Relaxation of a shock in a biased exclusion process with up to 2 particles a site

A particle hops from a site with a to a neighbour with b at rate u(a)v(b) times 16/17 to the right and 1/17 to the left, where u(1…2) = 1, 1 and v(0…1) = 1, 1. Detailed balance makes minus the generator similar to a symmetric H = Σhᵢ on the infinite chain. Bound Δ, the infimum of its positive spectrum over finite changes to the empty chain, the full chain and the kink that is empty on the left and full on the right.

All bounds are rounded outwards (lower ones down, upper ones up). The percentage width comes from the printed bounds, as does the percentage after “more than”, which is rounded up.

By occupations, minus the generator has these nonzero blocks on one bond:
01 10 (and 1 more with this spectrum): [[1,−1], [−16,16]]/17, eigenvalues 0, 1
02 11 20: [[1,−1,0], [−16,17,−1], [0,−16,16]]/17, eigenvalues 0, 13/17, 21/17
The largest eigenvalue of any block is at most 21/17. The slowest blocks on two bonds are
001 010 100 (and 1 more with this spectrum): [[1,−1,0], [−16,17,−1], [0,−16,16]]/17, eigenvalues 0, 13/17, 21/17
002 011 020 101 110 200 (and 1 more with this spectrum): [[1,−1,0,0,0,0], [−16,18,−1,−1,0,0], [0,−16,17,0,−1,0], [0,−16,0,17,−1,0], [0,0,−16,−16,33,−1], [0,0,0,0,−16,16]]/17, characteristic polynomial x(x − 1)(289x² − 578x + 257)(289x² − 867x + 546), eigenvalues 0, (17 − 4√2)/17, (51 − √417)/34, 1, (17 + 4√2)/17, …
012 021 102 111 120 201 210: [[2,−1,−1,0,0,0,0], [−16,17,0,−1,0,0,0], [−16,0,17,−1,0,0,0], [0,−16,−16,34,−1,−1,0], [0,0,0,−16,17,0,−1], [0,0,0,−16,0,17,−1], [0,0,0,0,−16,−16,32]]/17, eigenvalues 0, 0.781, 1 (×2), 1.05, 1.95, …

Upper bounds. A lone particle or hole has the band w(1 − (8/17)cos k), with w = 1, so Δ ≤ 9/17. A kink's sector has exactly one zero mode, so by min–max the second level of any truncation is at least Δ. The configurations …0022…, …001122…, …0010122…, …002022…, …0012122… give [[1,−1,0,0,0], [−16,19,−1,−1,−1], [0,−16,19,0,0], [0,−16,0,18,0], [0,−16,0,0,19]]/17, whose lowest level is about 0.00143 and whose second is at most 0.737. A droplet, a few particles in the empty chain or holes in the full one, has no zero mode, so its first level counts. It is taken up to translation, at k = 0. Keeping more and more configurations, and leaving out sectors that repeat a last bound:
sector of | configurations kept | Δ ≤ | seconds, including any abandoned larger truncations
…0022… | 5, 19, 147 | 0.737, 0.558, 0.5250 | 0.8
…00122… | 6, 22, 164 | 0.824, 0.639, 0.562 | 0.8
…00200… | 3, 5, 9, 15, 31 | 0.786, 0.779, 0.779, 0.779, 0.779 | 0.05
…002100… | 8, 19, 53, 134, 526 | 0.882, 0.876, 0.876, 0.876, 0.876 | 1

Lower bounds. Let εₘ be the least nonzero level of m consecutive terms with open ends. Terms more than 1 apart commute, so their products are ≥ 0, and ‖h‖ ≤ 21/17. Squaring the block and adding its translates, as Knabe did, then gives Δ ≥ (mεₘ − 21/17)/(m − 1). Gosset and Mozgunov's weights j(m + 1 − j) on the terms give (28/27)(ε₆ − 9/68) at m = 6. More flexibly, a semidefinite program makes Σᵢⱼhᵢhⱼ/(m − |i − j|) − γΣhᵢ/m + Y⊗1 − 1⊗Y ≥ 0 on the block, where Y acts on the excited states of m − 1 terms, within each class of strings that they connect. Over all translates Y cancels and only distant products are missing, so H² ≥ γH and Δ ≥ γ.
m | largest matrix | εₘ ≥ | particles in it | Knabe | Gosset–Mozgunov | unknowns in Y | γ | seconds
2 | 7 | 0.6672 | 2 | 0.0991 | 0.0991 | 5 | 0.5160 | 0.03
3 | 19 | 0.6019 | 4 | 0.285 | 0.321 | 57 | 0.5200 | 0.07
4 | 51 | 0.5746 | 4 | 0.354 | 0.389 | 513 | 0.5214 | 0.3
5 | 141 | 0.5553 | 6 | 0.385 | 0.414 | 4355 | 0.5215 | 17
6 | 393 | 0.5457 | 6 | 0.407 | 0.428 | – | not run | 0.4

What mattered at m = 4. Each version of that inequality is limited by a worst block state (uncertified), whose products at distance 0, 1, … add up to about the best γ, in units of its energy. With Y = 0 it has 12, 38, 38, 12% of its energy on successive terms (averaged over degenerate states), whereas Y forces equal shares.
version | % of its energy in the leading parts of h, by particles n on the bond | products by distance | γ
Y = 0 | n = 2: 50, n = 1: 25, n = 3: 25 | 0.913, −0.448, 0.001, ≈0 | 0.466
no products beyond distance 1 | n = 1: 37, n = 3: 37, n = 2: 26 | 0.951, −0.432 | 0.5189
full | n = 1: 38, n = 3: 38, n = 2: 24 | 0.955, −0.434, 0.001, ≈0 | 0.5214

So 0.5215 ≤ Δ ≤ 0.5250, a width of 0.67% of the upper bound. No kink or droplet has a positive level more than 1.5% below the lower of the lone particle's and hole's bands.